Building the Kantorovich potential of four electrons on 12 sites of a triangular lattice

A finite lattice model has four electrons, at most one per site. Along two unit vectors at 60°, the sites are A (5,0), B (3,1), C (4,1), D (1,2), E (2,2), F (3,2), G (4,2), H (1,3), J (2,3), K (3,3), L (0,4), M (1,4):

        A
     B C
  D E F G
   H J K
  L M

The softened Coulomb pair energy 200/√(r² + 1) is rounded to w = 141, 100, 89, 71, 63, 55, 53, 49, 43 at squared distances r² = 1, 3, 4, 7, 9, 12, 13, 16, 21. The mean occupations are ρ = A 0.2, B 0.2, C 0.2, D 0.2, E 0.4, F 0.4, G 0.2, H 0.4, J 0.8, K 0.4, L 0.2, M 0.4. A plan is a mixture of configurations (lists of occupied sites) with these means, and V is the least mean repulsion of any plan. No quantum state with these occupations has less.

The pair energies are
    B   C   D   E   F   G   H   J   K   L   M
A 100 141  55  71  89 100  53  63  71  43  49
B     141 100 141 141 100  89 100  89  63  71
C          71 100 141 141  71  89 100  53  63
D             141  89  63 141 100  71 100  89
E                 141  89 141 141 100  89 100
F                     141 100 141 141  71  89
G                          71 100 141  55  71
H                             141  89 141 141
J                                 141 100 141
K                                      71 100
L                                         141

Given any potential u on the sites, call a configuration's repulsion minus its sum of u its net energy. If c is the lowest of the 495 net energies, averaging gives V ≥ c + Σ u_i ρ_i. Start from the Fermi–Amaldi potential, 3/4 of Σ_{j≠i} w_ij ρ_j, rounded: u = A 204, B 295, C 278, D 278, E 324, F 327, G 283, H 311, J 294, K 295, L 261, M 286. The lowest is BDGM, with c = 494 − 295 − 278 − 283 − 286 = −648, so V ≥ −648 + 1172.2 = 524.2.

If every lowest configuration has at most k electrons in a set S, but ρ(S) > k, raising u on S by δ gains δ(ρ(S) − k), until a fuller configuration ties. Each step scans many sets for an S with a large gain. It lists the configurations that are lowest, then one that ties with them soonest and its present net energy.
1. S = J has ρ = 0.8 but gets none from BDGM. BGJL has 1 there, at 518 − 295 − 283 − 294 − 261 = −615, so δ = 33. Now u = (204, 295, 278, 278, 324, 327, 283, 311, 327, 295, 261, 286), c = −648, V ≥ 550.6.
2. S = EFHJ has ρ = 2 but gets at most 1 from BDGM, BGJL. EGJL has 2 there, at 574 − 324 − 283 − 327 − 261 = −621, so δ = 27. Now u = (204, 295, 278, 278, 351, 354, 283, 338, 354, 295, 261, 286), c = −675, V ≥ 577.6.
3. S = JKM has ρ = 1.6 but gets 1 from BGJL, EGJL. CEKM has 2 there, at 563 − 278 − 351 − 295 − 286 = −647, so δ = 28. Now u = (204, 295, 278, 278, 351, 354, 283, 338, 382, 323, 261, 314), c = −703, V ≥ 594.4.
4. S = DEFHJK has ρ = 2.6 but gets at most 2 from BGJL, CEKM, EGJL. AEHK has 3 there, at 525 − 204 − 351 − 338 − 323 = −691, so δ = 12. Now u = (204, 295, 278, 290, 363, 366, 283, 350, 394, 335, 261, 314), c = −727, V ≥ 601.6.
5. S = BEFJM has ρ = 2.2 but gets at most 2 from AEHK, AFHJ, CEKM, EGJL. CEJM has 3 there, at 634 − 278 − 363 − 394 − 314 = −715, so δ = 12. Now u = (204, 307, 278, 290, 375, 378, 283, 350, 406, 335, 261, 326), c = −751, V ≥ 604.
6. S = B has ρ = 0.2 but gets none from AFHJ, CEJM, CEKM, DFJM, EGJL. BHJK has 1 there, at 649 − 307 − 350 − 406 − 335 = −749, so δ = 2. Now u = (204, 309, 278, 290, 375, 378, 283, 350, 406, 335, 261, 326), c = −751, V ≥ 604.4.

The lowest configurations can now be mixed into ρ, and such a plan attains the bound:
probability | configuration | repulsion | sum of u
0.2 | AFHJ | 89 + 53 + 63 + 100 + 141 + 141 = 587 | 1338
0.2 | BHJK | 89 + 100 + 89 + 141 + 89 + 141 = 649 | 1400
0.2 | CEKM | 100 + 100 + 63 + 100 + 100 + 100 = 563 | 1314
0.2 | DFJM | 89 + 100 + 89 + 141 + 89 + 141 = 649 | 1400
0.2 | EGJL | 89 + 141 + 89 + 100 + 55 + 100 = 574 | 1325
Hence V = 0.2·587 + 0.2·649 + 0.2·563 + 0.2·649 + 0.2·574 = 604.4, which is 176.96 below the mean field, Σ_{i<j} w_ij ρ_i ρ_j = 781.36. Relative to that 176.96, the gap was 45% initially, 30% after step 1, 5.7% after step 3 and 0.23% after step 5.

An error in the potential leaves the bound valid, at this price:
change | a lowest configuration | change in c | change in Σ u_i ρ_i | loss
u_J + 5 | AFHJ | −5 | 4 | 1
u_J − 5 | CEKM | 0 | −4 | 4
u_H + 5 | AFHJ | −5 | 2 | 3
u_H − 5 | CEJM | 0 | −2 | 2
u_A + 5 | AFHJ | −5 | 1 | 4
u_A − 5 | BHJK | 0 | −1 | 1
u_D + 5 | DFJM | −5 | 1 | 4
u_D − 5 | AFHJ | 0 | −1 | 1